Weighted cluster bounds for the Kondo lattice model on the chain at n = 1

Spin-½ electrons move on an infinite one-dimensional lattice. Each site i also has a localized spin ½, labelled i′. The bonds are j–(j+1). Each site has two bonds.

  H = −Σ_bonds t T_ij + Σ_sites J_K S_i·S_i′,

with T_ij = Σ_σ (c†_iσ c_jσ + h.c.) and S_i the spin at i. Here t = 1 and J_K = 3. There is n = 1 electron per site, and e is the ground-state energy per site. How well do clusters of 2 to 5 sites, and stars, bound e from below?

Bounds are rounded outwards (lower ones down, upper ones up), and levels are rounded down unless marked “about”. Unless stated otherwise, gaps and percentages come from the printed numbers.

Single bonds. Sharing each site's terms equally among its bonds writes H as a sum of two-site operators h.
  1 per cell: h = −T_12 + 1.5(S_1·S_1′ + S_2·S_2′). With N = 0 to 4 electrons the lowest levels are 0, −0.375 − 0.25√37 ≥ −1.8957, −2.7711, −0.375 − 0.25√37 ≥ −1.8957 and 0.
The minima add, so e ≥ −2.7711.

Stars. Give each site its own terms and half of each of its bonds. Its neighbours then enter through a single orbital 2, with hopping ½√(Σt²).
  Σt² = 2 × 1², so h = −√0.5 T_12 + 3 S_1·S_1′, with lowest levels 0, −1.125 − 0.125√113 ≥ −2.4538, −2.4959, −1.125 − 0.125√113 ≥ −2.4538 and 0 for N = 0 to 4.
So e ≥ −2.4959.

Upper bounds come from trial states. Uncorrelated sites, filled at random so as to minimize just the on-site terms, have energy −2.25. A Fermi sea among frozen local spins (hardly any net spin) gives e ≤ −1.52747. Matrix-product states of bond dimension 16 and 40 give e ≤ −2.48080 and −2.48085. A gap is the distance from a lower bound to −2.48085, relative to the energy −2.25 + 2.48085 = 0.23085 gained over the uncorrelated sites.

Anderson's clusters. Averaging a ground state over the lattice's symmetries keeps its energy and gives equivalent terms equal means. So if a cluster operator h has the same total coefficient, for each type of term, as one cell of H, then e = ⟨h⟩, which is at least the lowest level λ of h over all sectors of particle number and Sᶻ. Particle–hole symmetry makes a chemical potential unnecessary. A cluster's means refer to the lowest state of h, or to a mixture if there are several. The table gives the lower bound on e when each total is shared equally, and when the shares are optimized.
row | sites | bonds | largest sector | equal weights | optimized | gap | seconds
(a) | 0 1 2 | 2 | 56 | −2.61093 | −2.49224 | 4.9% | <0.1
(b) | 0 1 2 3 | 3 | 346 | −2.56593 | −2.48574 | 2.1% | 0.2
(c) | 0 1 2 3 4 | 4 | 2252 | −2.54407 | −2.48326 | 1.0% | 1
Optimized, (a) with 3 sites beats every equal-weight row.

Number the sites as listed, from 1. Row (a) has bonds 12 23. Its optimized weights round to
  h = −(T_12 + T_23)/2 + 0.06(S_1·S_1′ + S_3·S_3′)/2 + 2.94 S_2·S_2′.
With 0, 1, 2, … electrons the lowest levels are about 0.00, −2.41, −2.472, −2.492, −2.472, −2.41, 0.00. The proved minimum gives e ≥ −2.49224.

Row (b) has bonds 12 23 34. Its optimized weights round to
  h = −0.5(T_12 + T_34)/2 − 0.5 T_23 + 0.01(S_1·S_1′ + S_4·S_4′)/2 + 2.99(S_2·S_2′ + S_3·S_3′)/2.
The levels are about 0.00, −1.50, −2.466, −2.477, −2.486, −2.477, −2.466, −1.50, 0.00. The proved minimum gives e ≥ −2.48582. A separate certificate, not shown, has less rounded coefficients, and its own minimum over all particle numbers gives −2.48574.

Row (c) has bonds 12 23 34 45. In its certificate, h is the sum over rows of the coefficient times the average of the operators.
operators | equal share | mean at equal shares (uncertified) | optimized coefficient, rounded
T_ij, total −1:
  T_12, T_45 | 1/2 | 0.62 | −0.31
  T_23, T_34 | 1/2 | 0.59 | −0.69
S_i·S_i′, total 3:
  S_1·S_1′, S_5·S_5′ | 2/5 | −0.68 | 0
  S_2·S_2′, S_4·S_4′ | 2/5 | −0.62 | 1.9
  S_3·S_3′ | 1/5 | −0.62 | 1.1
The levels are about 0.00, −1.13, −1.90, −2.476, −2.480, −2.483, −2.480, −2.476, −1.90, −1.13, 0.00. The proved minimum gives e ≥ −2.48330. A separate certificate with less rounded coefficients gives −2.48326. Equal weights let ⟨S_3·S_3′⟩ exceed ⟨S_1·S_1′⟩ by 0.06, and the optimum brings both to about −0.67.

Reweighting (c) gains 0.06081, or 96% of its gap at equal weights. By the unrounded bounds of separate runs, reweighting only S_i·S_i′ gives 96% of that gain and only T_ij gives under 1%.

Result: −2.48326 ≤ e ≤ −2.48085, a gap of 1.0%. The lower bound comes from the separate certificate for row (c).